SU(4) electrons at fillings 1/3, 3/5 and 4/3 of the n = 2 Landau level, in an inversion layer

Electrons with four degenerate flavours on the infinite plane are confined to the n = 2 Landau level, with ν particles per flux quantum. Lengths are in magnetic lengths ℓ, and energies in e²/ℓ. The Coulomb law is averaged over a frozen Fang–Howard profile of density ∝ z² exp(−z/0.6). The pair potential v(r) has the transform v̂(k) = (2π/k)(8 + 5.4k + 1.08k²)/(8(1 + 0.6k)³). The level's form factor is F = 1 − x + (1/8)x², with x = k². We bound ε, the least interaction energy per particle less the uniform mean field, over all flavour states, in this projected model.

Bounds are rounded outwards: lower ones and their terms down, and upper ones (the trial states' energies) up. Gaps and percentages come from the printed numbers.

The guiding centres Rⱼ have a structure factor s = ⟨|Σⱼ exp(ik·Rⱼ)|²⟩/N ≥ 0, averaged over angles and without the mean density's peak. Write x = k² and [f] = ∫s f exp(−x/2) dx. A particle has on average aₘ = 2ν − 2(−1)ᵐ + [Lₘ] ≥ 0 partners of relative angular momentum m, with Laguerre's Lₘ(x). Swapping a pair's flavours gives −(−1)ᵐ, so the SU(4) generators' structure factor, also nonnegative, has moments [Lₘ]′ = 15/2 − (5/4)aₘ for even m and −15/2 + (3/4)aₘ for odd m. With U = (1 − x + (1/8)x²)² v̂/(4π), ε = ε₀ + [U]/2, where ε₀ = −½∫U exp(−x/2) dx = −0.225839, rounded down. Since s ≥ 0, any W ≤ U has [W] ≤ [U], and any Y ≥ 0 has [Y] ≥ 0. A certificate is a W whose moment the constraints bound from below. Interval arithmetic proves each inequality for all x > 0.

ν = 1/3.
W = 0.016545L₀ − 0.0000075L₁ + 0.0086375L₂ + 0.0046825L₃ + 0.0116875L₄ + 0.0030925L₅ = 0.0446375 − 0.0935275x + 0.123735x²/2 − 0.0823575x³/6 + 0.02715x⁴/24 − 0.0030925x⁵/120 ≤ U
Y = 0.00002L₀ − 0.00001L₁ + 0.00001L₂ − 0.00001L₃ + 0.00001L₄ − 0.00001L₅ = 0.00001 + 0.00003x − 0.00006x²/2 + 0.00007x³/6 − 0.00004x⁴/24 + 0.00001x⁵/120 ≥ 0

x | 0.5 | 1.2 | 2.5 | 4 | 6.2 | 9.5 | 14.3
U | 0.1067 | 0.0001 | 0.0531 | 0.0679 | 0.0071 | 0.2367 | 3.120
W | 0.0117 | 0.0001 | 0.0247 | 0.0451 | 0.0071 | 0.1911 | 3.114
Y | 0.00002 | 0.00002 | 0.00002 | 0.0001 | 0.0001 | 0.0005 | 0.0086

So [W] − [Y]′ = 0.05768 − 0.089275ν + 0.01657a₀ + 0.00865a₂ + 0.00469a₃ + 0.0117a₄ + 0.0031a₅, and ε ≥ −0.22584 + 0.01396 = −0.21188.

ν = 3/5.
W = 0.0085675L₀ + 0.00544L₂ + 0.00818L₄ + 0.00139L₅ = 0.0235775 − 0.05055x + 0.06842x²/2 − 0.04662x³/6 + 0.01513x⁴/24 − 0.00139x⁵/120 ≤ U
Y = 0.00001L₀ ≥ 0

x | 0.5 | 1.2 | 2.5 | 4 | 7.3 | 9.5 | 18.4
U | 0.1067 | 0.0001 | 0.0531 | 0.0679 | 0.0051 | 0.2367 | 10.12
W | 0.0059 | 0.00003 | 0.0131 | 0.0210 | 0.0051 | 0.2075 | 10.10
Y | 0.00001 | 0.00001 | 0.00001 | 0.00001 | 0.00001 | 0.00001 | 0.00001

So [W] − [Y]′ = 0.04152 − 0.047155ν + 0.00858a₀ + 0.00544a₂ + 0.00818a₄ + 0.00139a₅, and ε ≥ −0.22584 + 0.00661 = −0.21923.

ν = 4/3. No short certificate was found that gains much.

Upper bounds come from Hartree–Fock states with full flavours and one partly filled. Uniform occupation f of a flavour gives its particles fε₀.

State | ν = 1/3 | ν = 3/5 | ν = 4/3
uniform occupation | −0.0752 | −0.1355 | −0.1881
stripes | −0.1871 (period 6.2) | −0.2037 (period 6.2) | −0.2161 (period 6.2)
triangular Wigner crystal | −0.1835 | −0.1993 (of holes) | −0.2152
triangular crystal of 2-particle bubbles | −0.1945 | −0.2052 (of holes) | −0.2180
triangular crystal of 3-particle bubbles | −0.1903 | −0.2063 (of holes) | −0.2169
triangular crystal of 4-particle bubbles | −0.1750 | −0.2015 (of holes) | −0.2131

Optimized lower bounds follow, first from the pair constraints up to a given m, and last with one group of them left out.

Constraints | ν = 1/3 | ν = 3/5 | ν = 4/3 | Time
s ≥ 0 alone | −0.2259 | −0.2259 | −0.2259 | –
m ≤ 1 | −0.2259 | −0.2259 | −0.2259 | 0.1 s
m ≤ 3 | −0.2259 | −0.2259 | −0.2259 | 0.1 s
m ≤ 5 | −0.2116 | −0.2192 | −0.2259 | 0.1 s
m ≤ 7 | −0.2105 | −0.2192 | −0.2259 | 0.1 s
m ≤ 11 | −0.2105 | −0.2192 | −0.2259 | 0.1 s
m ≤ 15 | −0.2105 | −0.2192 | −0.2259 | 0.2 s
m ≤ 19 | −0.2105 | −0.2192 | −0.2259 | 0.3 s
m ≤ 18 without aₘ ≥ 0 | −0.2259 | −0.2259 | −0.2259 | –
m ≤ 19 without the flavour channel | −0.2105 | −0.2192 | −0.2259 | –

With gaps relative to the best trial energy:
At ν = 1/3, −0.2105 ≤ ε ≤ −0.1945 (8.2%); at maximal polarization, the pair constraints of the one partly filled flavour give ε ≥ −0.2102.
At ν = 3/5, −0.2192 ≤ ε ≤ −0.2063 (6.3%); at maximal polarization, the pair constraints of the one partly filled flavour give ε ≥ −0.2179.
At ν = 4/3, −0.2259 ≤ ε ≤ −0.2180 (3.6%); at maximal polarization, the pair constraints of the one partly filled flavour give ε ≥ −0.2220.

The first amplitudes at the relaxations' optima are uncertified, and 0 means under 0.0005. They're left out for ν = 4/3.

m | 0 | 1 | 2 | 3 | 4 | 5 | 6 | 7
pseudopotential Vₘ | 0.375 | 0.312 | 0.296 | 0.270 | 0.257 | 0.228 | 0.208 | 0.192
ν = 1/3: aₘ with pair constraints | 0 | 1.26 | 0 | 0 | 0 | 0 | 0 | 0
in the best trial state | 0 | 1.04 | 0 | 0.38 | 0 | 1.08 | 0 | 1.63
ν = 3/5: aₘ with pair constraints | 0 | 2.52 | 0 | 1.43 | 0 | 0 | 2.48 | 3.23
in the best trial state | 0 | 2.36 | 0 | 1.91 | 0 | 2.00 | 0 | 2.33